Borromean windows of AAABC and its parts, in soft-core wells

Particles move in the three-dimensional continuum at zero total momentum, with H = Σkᵢpᵢ² + gΣxᵢⱼ v(rᵢⱼ), p = −i∇ and v(r) = 4 exp(−(r/0.3)²) − exp(−r²). Here k = ħ²/2m is 1/10 for A, 1/4 for B and 1 for C, and x is 0.29 for AA, 1 for AB, 2.2 for AC and 2.9 for BC. Like particles are bosons. For AAA, AAB, AAC, ABC, AAAB, AAAC, AABC and AAABC, numbered as written, bound the critical g above which H has negative spectrum. Which can be bound while none of their parts is?

Bounds are rounded outwards (lower ones down, upper ones up), which can only narrow a proved window. The table's ratios come from the printed bounds, and are also rounded outwards.

Counting nodes at zero energy shows that p² + gv first binds at g₀ ∈ [3.2572, 3.2573]. So a pair binds at g₀(kᵢ + kⱼ)/x, which is in [2.246, 2.247] for AA, [1.140, 1.141] for AB, [1.628, 1.629] for AC and [1.403, 1.405] for BC.
If the kinetic energy T is at least Σaᵢⱼpᵢⱼ², with each pᵢⱼ conjugate to rᵢⱼ, then H ≥ 0 for g ≤ g₀ min(a/x). The naive shares (kᵢ + kⱼ)/(number of bodies − 1) drop each pair's overall motion, and Hall and Post's (kᵢ + kⱼ)(mᵢ + mⱼ)/Σm do not. Better still, take a simplex with squared edges Dᵢⱼ, put (Dⱼₗ − Dᵢₗ)/2Dᵢⱼ of each spectator's pₗ into pᵢⱼ, match T whenever pᵢ = −pⱼ and the rest vanish, and tune D until a is nearly proportional to x. Shares and their equations are exact rationals, used unrounded, and decimals of a/x are rounded down. In the other direction, a trial state has negative energy above g = ⟨T⟩/⟨−Σxv⟩.

AAA. For AA, the naive a/x = 10/29 gives 1.123, and Hall and Post's 0.4597 gives 1.497.

AAB. For AA and AB, the naive a/x = (10/29, 7/40) gives 0.570, and Hall and Post's (0.5747, 0.2041) gives 0.664. Edges D₁₂ = 31 and D₁₃ = 32 give p₁₂ = (p₁ − p₂)/2 and p₁₃ = (p₁ − p₃)/2 + (1/64)p₂. Matching needs
a₁₂ + 0.4692 a₁₃ ≈ 0.2
(1/4) a₁₂ + 1.2659 a₁₃ ≈ 0.35
so T ≈ 0.07744 p₁₂² + 0.2612 (p₁₃² + p₂₃²). Now a/x ≥ (0.2670, 0.2611), and nothing binds up to 0.850.

AAC. For AA and AC, the naive a/x = (10/29, 1/4) gives 0.814, and Hall and Post's (0.6568, 11/42) gives 0.853. Edges D₁₂ = 11 and D₁₃ = 20 give p₁₂ = (p₁ − p₂)/2 and p₁₃ = (p₁ − p₃)/2 + (9/40)p₂. Matching needs
a₁₂ + (121/800) a₁₃ = 1/5
(1/4) a₁₂ + (2441/1600) a₁₃ = 11/10
so T = (148/1587) p₁₂² + (1120/1587) (p₁₃² + p₂₃²). Now a/x ≥ (0.3215, 0.3207), and nothing binds up to 1.044.

ABC. For AB, AC and BC, the naive a/x = (7/40, 1/4, 0.2155) gives 0.570, and Hall and Post's (0.3266, 11/30, 0.1436) gives only 0.467. Edges D₁₂ = 18, D₁₃ = 38 and D₂₃ = 40 give p₁₂ = (p₁ − p₂)/2 + (1/18)p₃, p₁₃ = (p₁ − p₃)/2 + (11/38)p₂ and p₂₃ = (p₂ − p₃)/2 + (1/4)p₁. Matching needs
a₁₂ + 0.0443 a₁₃ + (1/16) a₂₃ ≈ 0.35
(16/81) a₁₂ + a₁₃ + (9/16) a₂₃ = 1.1
(25/81) a₁₂ + 0.6233 a₁₃ + a₂₃ ≈ 1.25
so T ≈ 0.2739 p₁₂² + 0.6010 p₁₃² + 0.7908 p₂₃². Now a/x ≥ (0.2739, 0.2732, 0.2727), and nothing binds up to 0.888.

AAAB. For AA and AB, the naive a/x = (0.2298, 0.1166) gives 0.379, and Hall and Post's (0.4056, 0.1441) gives 0.469. Edges D₁₂ = 30 and D₁₄ = 30 give p₁₂ = (p₁ − p₂)/2 and p₁₄ = (p₁ − p₄)/2. Matching needs
(3/2) a₁₂ + (1/2) a₁₄ = 1/5
(1/2) a₁₂ + (3/2) a₁₄ = 7/20
so T = (1/16) (p₁₂² + p₁₃² + p₂₃²) + (17/80) (p₁₄² + p₂₄² + p₃₄²). Now a/x ≥ (0.2155, 0.2125), and nothing binds up to 0.692.

AAAC. For AA and AC, the naive a/x = (0.2298, 1/6) gives 0.542, and Hall and Post's (0.4449, 0.1774) gives 0.577. Edges D₁₂ = 16 and D₁₄ = 27 give p₁₂ = (p₁ − p₂)/2 and p₁₄ = (p₁ − p₄)/2 + (11/54)(p₂ + p₃). Matching needs
(3/2) a₁₂ + 0.1756 a₁₄ ≈ 0.2
(1/2) a₁₂ + 1.9904 a₁₄ ≈ 1.1
so T ≈ 0.07072 (p₁₂² + p₁₃² + p₂₃²) + 0.5349 (p₁₄² + p₂₄² + p₃₄²). Now a/x ≥ (0.2438, 0.2431), and nothing binds up to 0.791.

AABC. For AA, AB, AC and BC, the naive a/x = (0.2298, 0.1166, 1/6, 0.1436) gives 0.379, and Hall and Post's (16/29, 0.1960, 0.2200, 0.08620) gives only 0.280. Edges D₁₂ = 46, D₁₃ = 50, D₁₄ = 97 and D₃₄ = 101 give p₁₂ = (p₁ − p₂)/2, p₁₃ = (p₁ − p₃)/2 + (1/25)(p₂ + p₄), p₁₄ = (p₁ − p₄)/2 + (51/194)(p₂ + p₃) and p₃₄ = (p₃ − p₄)/2 + (47/202)(p₁ + p₂). Matching needs
a₁₂ + 0.4232 a₁₃ + 0.1124 a₁₄ ≈ 0.2
(1/4) a₁₂ + 1.2916 a₁₃ + 0.0562 a₁₄ + 0.0715 a₃₄ ≈ 0.35
(1/4) a₁₂ + 0.2116 a₁₃ + 1.5820 a₁₄ + 0.5368 a₃₄ ≈ 1.1
0.5832 a₁₃ + 1.1640 a₁₄ + a₃₄ ≈ 1.25
so T ≈ 0.06179 p₁₂² + 0.2060 (p₁₃² + p₂₃²) + 0.4539 (p₁₄² + p₂₄²) + 0.6016 p₃₄². Now a/x ≥ (0.2130, 0.2059, 0.2063, 0.2074), and nothing binds up to 0.670.

AAABC. For AA, AB, AC and BC, the naive a/x = (5/29, 0.08750, 1/8, 0.1077) gives 0.285, and Hall and Post's (0.3940, 0.1400, 0.1571, 0.06157) gives only 0.200. Edges D₁₂ = 91, D₁₄ = 96, D₁₅ = 176 and D₄₅ = 181 give p₁₂ = (p₁ − p₂)/2, p₁₄ = (p₁ − p₄)/2 + (5/192)(p₂ + p₃ + p₅), p₁₅ = (p₁ − p₅)/2 + (85/352)(p₂ + p₃ + p₄) and p₄₅ = (p₄ − p₅)/2 + (40/181)(p₁ + p₂ + p₃). Matching needs
(3/2) a₁₂ + 0.4493 a₁₄ + 0.1337 a₁₅ ≈ 0.2
(1/2) a₁₂ + 1.5534 a₁₄ + 0.0668 a₁₅ + 0.0778 a₄₅ ≈ 0.35
(1/2) a₁₂ + 0.2246 a₁₄ + 2.0996 a₁₅ + 0.5198 a₄₅ ≈ 1.1
0.8302 a₁₄ + 1.6494 a₁₅ + a₄₅ ≈ 1.25
so T ≈ 0.04993 (p₁₂² + p₁₃² + p₂₃²) + 0.1683 (p₁₄² + p₂₄² + p₃₄²) + 0.3704 (p₁₅² + p₂₅² + p₃₅²) + 0.4994 p₄₅². Now a/x ≥ (0.1721, 0.1682, 0.1683, 0.1722), and nothing binds up to 0.547.

Sums of correlated Gaussians (their number and time in brackets) give upper bounds. The last column is the critical g relative to the g at which one of the cluster's pairs first binds, so it is at most 1.
cluster | critical g ≥ | ≤, small basis | ≤, large basis | ratio
AAA | 1.497 | 1.791 (8, 0.1 s) | 1.785 (32, 1.9 s) | [0.666, 0.795]
AAB | 0.850 | 1.014 (8, 0.08 s) | 1.006 (32, 0.8 s) | [0.744, 0.883]
AAC | 1.044 | 1.254 (8, 0.08 s) | 1.247 (32, 0.8 s) | [0.640, 0.766]
ABC | 0.888 | 1.080 (8, 0.07 s) | 1.060 (32, 0.3 s) | [0.778, 0.930]
AAAB | 0.692 | 0.876 (6, 0.1 s) | 0.869 (28, 3.2 s) | [0.606, 0.763]
AAAC | 0.791 | 1.005 (6, 0.1 s) | 0.999 (28, 2.1 s) | [0.485, 0.614]
AABC | 0.670 | 0.859 (10, 0.1 s) | 0.850 (48, 2.8 s) | [0.587, 0.746]
AAABC | 0.547 | 0.728 (6, 0.3 s) | 0.717 (28, 6.0 s) | [0.479, 0.629]
AAA is bound with no bound part for 1.785 < g ≤ 2.246. AAB is bound with no bound part for 1.006 < g ≤ 1.140. AAC is bound with no bound part for 1.247 < g ≤ 1.628. ABC is bound with no bound part for 1.060 < g ≤ 1.140. AAAB has negative spectrum before any pair does, but AAB is only excluded up to 0.850, so which of them binds first is undecided. AAAC is bound with no bound part for 0.999 < g ≤ 1.044. AABC has negative spectrum before any pair does, but AAB is only excluded up to 0.850, so which of them binds first is undecided. AAABC has negative spectrum before any pair does, but AABC is only excluded up to 0.670, so which of them binds first is undecided.